Anticommutation bounds for the Kitaev model on a 12-site fragment of the triangular lattice

With Pauli matrices X, Y, Z on 12 sites, H is the sum of
−XᵢXⱼ on i–j = 1–2, 3–6, 4–7, 5–9, 8–10
−3YᵢYⱼ on i–j = 1–3, 2–4, 5–6, 7–8, 9–11
−3ZᵢZⱼ on i–j = 3–5, 4–8, 6–7, 10–12
Bound its lowest eigenvalue E₀.

Bounds are rounded outwards (lower ones down, upper ones up). Percentages come from the printed bounds.

The 14 terms alone give E₀ ≥ −5×1 − 9×3 = −32. If strings P anticommute in pairs, (Σ cP)² = Σ c². Split H into such groups, and add up their minima:
  −X₁X₂ − 3Y₂Y₄ ≥ −√10
  −X₃X₆ − 3Y₅Y₆ − 3Z₆Z₇ ≥ −√19
  −X₄X₇ − 3Y₇Y₈ − 3Z₄Z₈ ≥ −√19
  −X₅X₉ − 3Y₉Y₁₁ ≥ −√10
  −X₈X₁₀ − 3Z₁₀Z₁₂ ≥ −√10
  −3Y₁Y₃ − 3Z₃Z₅ ≥ −√18
So E₀ ≥ −3×√10 − 2×√19 − √18 ≥ −22.448.

Halving some terms between two groups does better:
  −X₁X₂ − 1.5Y₂Y₄ ≥ −√3.25
  −0.5X₃X₆ − 3Y₁Y₃ − 1.5Z₃Z₅ ≥ −√11.5
  −0.5X₃X₆ − 1.5Y₅Y₆ − 1.5Z₆Z₇ ≥ −√4.75
  −0.5X₄X₇ − 1.5Y₂Y₄ − 1.5Z₄Z₈ ≥ −√4.75
  −0.5X₄X₇ − 1.5Y₇Y₈ − 1.5Z₆Z₇ ≥ −√4.75
  −0.5X₅X₉ − 1.5Y₅Y₆ − 1.5Z₃Z₅ ≥ −√4.75
  −0.5X₅X₉ − 3Y₉Y₁₁ ≥ −√9.25
  −0.5X₈X₁₀ − 1.5Y₇Y₈ − 1.5Z₄Z₈ ≥ −√4.75
  −0.5X₈X₁₀ − 3Z₁₀Z₁₂ ≥ −√9.25
So E₀ ≥ −√3.25 − √11.5 − 5×√4.75 − 2×√9.25 ≥ −22.174.

From above, take a stabilizer state with Y₁Y₃ = Y₂Y₄ = Y₅Y₆ = Y₇Y₈ = Y₉Y₁₁ = Z₁₀Z₁₂ = +1. The other 8 terms average 0, as each anticommutes with one of these (X₁X₂ with Y₁Y₃, X₃X₆ with Y₁Y₃, X₄X₇ with Y₂Y₄, X₅X₉ with Y₅Y₆, X₈X₁₀ with Y₇Y₈, Z₃Z₅ with Y₁Y₃, Z₄Z₈ with Y₂Y₄, Z₆Z₇ with Y₅Y₆). So E₀ ≤ −6×3 = −18.

A Lanczos vector on 4096 states certifies E₀ ≤ −20.88970. Relative to that upper bound, the groups are 6.1% off and the stabilizer state 14%. A moment bound minimizes ⟨H⟩ requiring only ⟨O†O⟩ ≥ 0, for O in the span of 1 and:
  the 36 single Paulis (14 moments after symmetry): no gain over −32
  the 14 terms, knowing only which anticommute (Lovász): E₀ ≥ −22.019, 5.4% off
  the terms, with their true products (83 moments): E₀ ≥ −22.019, 5.4% off
  + all strings on a site or bond (134 moments): E₀ ≥ −22.019, 5.4% off
  + products of touching terms (248 moments, 0.1 s): E₀ ≥ −20.908, 0.088% off
  + products of any two terms (736 moments, 0.6 s): E₀ ≥ −20.88971, <0.001% off

Uncertified means of each type of term:
term | Lovász | last relaxation | a ground state
XX | 0.287 | 0.199 | 0.199
YY | 0.800 | 0.797 | 0.797
ZZ | 0.715 | 0.662 | 0.662